Onsager's bound for 90 line charges in an anisotropic harmonic trap

90 classical line charges (or point vortices) move in a plane, each of charge q = 1. A pair at distance r has the energy −qq′ ln r, and the trap gives each particle (x² + 3y²)/2. Enclose the lowest energy E₀.

Bounds are rounded outwards (lower ones down, upper ones up). Gaps come from the printed bounds.

Onsager's idea is to smear each charge over a disc of radius a. By Newton's theorem that can only lower the repulsions, and it adds the self-energy q²(1/8 − ½ ln a). The result is a charged fluid, whose energy is convex in its density, so it can't lie below the fluid's equilibrium.

The fluid. A uniform ellipse with charge Q = 90 and semi-axes X, Y has the inner field 2Q(x/X, y/Y)/(X + Y). To cancel the trap it needs X(X + Y) = 180 and Y(X + Y) = 60. So (X + Y)² = 240, X = 11.619 and Y = 3.873. Its energy is Q²[3/8 − ½ ln((X + Y)/2)] = 8100[3/8 − ¼ ln(60)] = −5253.548.

Smearing also raises a particle's trap energy by (1/2)qa². The two costs are least at a² = (1/2)q, when the disc has the fluid's density, and then total q²(3/8 − ½ ln a). So a = 0.7071, and with the unrounded a each particle costs 0.54829. Subtracting 49.346 gives E₀ ≥ −5302.894.

The best of 300 numerical descents gives −5302.894 ≤ E₀ ≤ −5302.516. Smearing adds 11.25 to each of its second moments Σqx², which the table compares with the fluid's.
axis | fluid's edge | farthest particle | fluid's moment | crystal's | smeared crystal's
x | 11.62 | 11.03 | 3038 | 3026 | 3037
y | 3.87 | 3.33 | 337.5 | 326.3 | 337.6

Overlapping discs account for 13.9% of the gap (uncertified, from unrounded values): 175 pairs within 1.41, the closest at 1.20. The rest is the smeared crystal's energy above the fluid's. Relative to Σq² = 90, the gap is 0.42%. Other shapes, each at its best size, do no better:
smearing | lower bound | gap
hollow rings | −5307.24 | 5.2%
Gaussian clouds | −5304.64 | 2.4%